Quenched free energy of a disordered gas of trimers on a chain

Rods cover three consecutive sites of an infinite chain without overlapping. A step adds a site, with weight u if a rod starts there or v if it is empty. Steps are independently of type A with (u, v) = (5, 1) or B with (u, v) = (1, 5), with probabilities 4/5 and 1/5. Bound γ = lim ⟨ln Z⟩/N = −βf per step.

Bounds are rounded outwards (lower ones down, upper ones up), and the gaps between them come from the printed numbers.

The state is how many further sites are already covered, 0, 1 or 2. From the old state (row) to the new (column), the transfer matrices are A = [1 0 5; 1 0 0; 0 1 0] and B = [5 0 1; 1 0 0; 0 1 0].

By Jensen, averaging Z itself bounds γ from above: (4/5)A + (1/5)B = [9 0 21; 5 0 0; 0 5 0]/5 has the characteristic polynomial 5λ³ − 9λ² − 21 and top eigenvalue 2.4819, so γ ≤ 0.9091. Multiplying each type's matrix by some c > 0 only adds ⟨ln c⟩ to γ, but can improve this annealed bound (Morita). Annealing shifts the types' frequencies to 0.661 and 0.339, and c = (2, 1) counters that. It gives [13 0 41; 9 0 0; 0 9 0]/5, with eigenvalue 4.1458, and subtracting (4/5) ln 2 leaves γ ≤ 0.8676. Such weights on runs of 2, 3 and 4 steps give 0.86623, 0.86614 and 0.86570. From below, ln Z is convex in the entries' logarithms, so each entry may be replaced by its geometric mean: [1.3797 0 3.6239; 1 0 0; 0 1 0] has eigenvalue 2.1579, and γ ≥ 0.7691.

End the product of matrices with the column e = (4, 2, 1), which doesn't change γ. A step M after the k steps W multiplies Z by a weighted mean of the ratios of WMe's components to We's, whatever came earlier. So the mean logarithms of the least and greatest ratio bound γ.
k = 0: Ae = (9, 4, 2): 2 to 9/4; Be = (21, 4, 2): 2 to 21/4. So ln 2 ≤ γ ≤ (4/5) ln(9/4) + (1/5) ln(21/4), or 0.693 ≤ γ ≤ 0.981.
k = 1: AAe = (19, 9, 4): 2 to 9/4; ABe = (31, 21, 4): 2 to 21/4; BAe = (47, 9, 4): 2 to 9/4; BBe = (107, 21, 4): 2 to 21/4. So ln 2 ≤ γ ≤ (4/5) ln(9/4) + (1/5) ln(21/4), or 0.693 ≤ γ ≤ 0.981.
k = 2: AAAe = (39, 19, 9): 39/19 to 9/4; AABe = (51, 31, 21): 51/19 to 21/4; ABAe = (67, 47, 9): 67/31 to 9/4; ABBe = (127, 107, 21): 127/31 to 21/4; BAAe = (99, 19, 9): 99/47 to 9/4; BABe = (159, 31, 21): 159/47 to 21/4; BBAe = (239, 47, 9): 239/107 to 9/4; BBBe = (539, 107, 21): 539/107 to 21/4. So 0.811 ≤ γ ≤ 0.981.
k = 3: AAAAe = (84, 39, 19): 39/19 to 28/13; AAABe = (156, 51, 31): 51/19 to 4; AABAe = (112, 67, 47): 67/31 to 47/21; AABBe = (232, 127, 107): 127/31 to 107/21; ABAAe = (144, 99, 19): 99/47 to 144/67; ABABe = (264, 159, 31): 159/47 to 264/67; ABBAe = (284, 239, 47): 239/107 to 47/21; ABBBe = (644, 539, 107): 539/107 to 107/21; BAAAe = (204, 39, 19): 39/19 to 19/9; BAABe = (276, 51, 31): 51/19 to 31/9; BABAe = (344, 67, 47): 67/31 to 47/21; BABBe = (656, 127, 107): 127/31 to 107/21; BBAAe = (504, 99, 19): 99/47 to 19/9; BBABe = (816, 159, 31): 159/47 to 31/9; BBBAe = (1204, 239, 47): 239/107 to 47/21; BBBBe = (2716, 539, 107): 539/107 to 107/21. So 0.811 ≤ γ ≤ 0.899.

Gaps are relative to the plain annealed bound's excess over the last row's midpoint, 0.0435.
k | sequences | γ ≥ | γ ≤ | gap | time
3 | 16 | 0.811 | 0.899 | 202% | <0.01 s
4 | 32 | 0.811 | 0.890 | 182% | <0.01 s
5 | 64 | 0.850 | 0.890 | 92% | <0.01 s
6 | 128 | 0.852 | 0.879 | 62% | <0.01 s
7 | 256 | 0.852 | 0.871 | 44% | <0.01 s
8 | 512 | 0.8612 | 0.8706 | 22% | <0.01 s
10 | 2,048 | 0.8626 | 0.8672 | 11% | 0.01 s
12 | 8,192 | 0.8649 | 0.8670 | 4.8% | 0.05 s
14 | 32,768 | 0.86508 | 0.86591 | 1.9% | 0.2 s
16 | 131,072 | 0.86542 | 0.86574 | 0.74% | 0.8 s
18 | 524,288 | 0.86552 | 0.86565 | 0.30% | 3 s

The periodic chain AABAA = [16 50 75; 11 25 50; 6 25 25] grows at 0.8684 per step, above γ. Long pure stretches, with eigenvalues 2.1163 and 5.0394, give 0.9232, above γ.